One qubit and two modes with rotating-wave coupling

With Pauli matrices X, Y, Z and untruncated oscillators a and b, in units of a's quantum,
H = Z + a†a + 2b†b + [(0.8X − 0.8iY)a† + h.c.] + [(X − iY)b† + h.c.].
Bound the ground energy E from below, by sums of squares and by constraints on the ground state's moments.

Bounds are rounded outwards (lower ones down, upper ones up). Gaps and percentages come from the printed numbers.

H is real and commutes with Z(−1)^(a†a + b†b). A Ritz state with up to 2 quanta gives E ≤ −1.82221283, which is S ≈ 0.822 below the uncoupled level at −1.000. Dropping the squares A†A with A = 0.8X − 0.8iY + a and 2A†A with A = 0.5X − 0.5iY + b leaves −2.28 − 1.28Z, so E ≥ −3.5600, a gap of 2.1 S.

Any other squares A†A may be dropped too, if what remains acts on the qubit alone. Letting A combine a, a†, b, b† and qubit operators of the same symmetry gives −2.5386, closing 59% of that gap. Further terms in A, the best pair first:
Za and Za†: −1.9682, 92% closed (in their place, the pair with Zb would reach about −2.1367).
Zb and Zb†: −1.82221284, 99.999999% closed.

Rounded, such a certificate is H = R + Σ Qᵢⱼvᵢ†vⱼ, with Q positive semidefinite and given by its lower triangle:
v = (X, iY, a, a†, b, b†, Za, Za†, Zb, Zb†),
Q = [0.66; −0.23, 0.66; 0.21, −0.21, 0.32; 0.19, 0.19, 0, 0.18; 0.35, −0.35, −0.13, 0, 0.88; 0.15, 0.15, 0, 0.13, 0, 0.12; −0.21, 0.21, −0.17, 0, −0.13, 0, 0.32; 0.19, 0.19, 0, 0.17, 0, 0.13, 0, 0.18; −0.35, 0.35, −0.13, 0, −0.11, 0, −0.13, 0, 0.88; 0.15, 0.15, 0, 0.13, 0, 0.11, 0, 0.13, 0, 0.12].
Expanding reproduces H's terms with oscillators, here up to adjoints:
Xa: 0.21 + 0.19 + 0.21 + 0.19 = 0.8
iYa: 0.21 + 0.19 + 0.21 + 0.19 = 0.8
Xb: 0.35 + 0.15 + 0.35 + 0.15 = 1
iYb: 0.35 + 0.15 + 0.35 + 0.15 = 1
a†a: 0.32 + 0.18 + 0.32 + 0.18 = 1
b†b: 0.88 + 0.12 + 0.88 + 0.12 = 2
b†a: −0.13 + 0.13 − 0.13 + 0.13 = 0
Za†a: −2·0.17 + 2·0.17 = 0
Zb†a: −0.13 + 0.13 − 0.13 + 0.13 = 0
Zb†b: −2·0.11 + 2·0.11 = 0
What remains is R = −1.92 − 0.02Z, whose lowest eigenvalue gives E ≥ −1.94. This short version closes 93% of the first gap.

Allowing every A that is linear in the oscillators is the same as minimizing ⟨H⟩ over moments of degree 2 with all ⟨A†A⟩ ≥ 0, and gives −1.82221284. An eigenstate also has ⟨[H, O]⟩ = 0.
A ground state has ⟨O†[H, O]⟩ ≥ 0 as well, since O cannot lower its energy. The cases that limit the fourth moments are
O = a²: ⟨1.6Xa†²a − 1.6iYa†²a + 2a†²a²⟩ ≤ 0.
O = ab: ⟨Xa†b†a − iYa†b†a + 0.8Xa†b†b − 0.8iYa†b†b + 3a†b†ab⟩ ≤ 0.
O = b²: ⟨2Xb†²b − 2iYb†²b + 4b†²b²⟩ ≤ 0.

With O running over the products whose commutator fits the degree, and ⟨Oᵢ†[H, Oⱼ]⟩ a positive matrix, these constraints leave the bound at −1.82221284, a gap of 1.2e-8 S, both at degree 2 (17 moments, 30 ms) and at degree 4 (75 moments, 90 ms). The solver's residuals are bounded with the ground state's ‖aᵏψ‖ ≤ 1.6ᵏ and ‖bᵏψ‖ ≤ 1, which follow from taking those powers for O. Maximizing ⟨H⟩ under all the constraints gives E ≤ −1.60 with no trial state.

With ⟨H⟩ held below the Ritz bound, the squares and commutators of degree 4, with the limits on fourth moments, enclose these moments of the equal mixture of ground states:
moment | optimum with squares of degree 2 (uncertified) | proved
⟨Z⟩ | −0.120 | [−0.1202, −0.1201]
⟨Xa⟩ | −0.386 | [−0.3863, −0.3862]
⟨iYa⟩ | −0.386 | [−0.3863, −0.3862]
⟨Xb⟩ | −0.312 | [−0.3118, −0.3117]
⟨iYb⟩ | −0.312 | [−0.3118, −0.3117]
⟨a²⟩ | within 1e-4 of 0 | [−0.0001, 0.0001]
⟨a†a⟩ | 0.339 | [0.3391, 0.3392]
⟨b†b⟩ | 0.221 | [0.2209, 0.2210]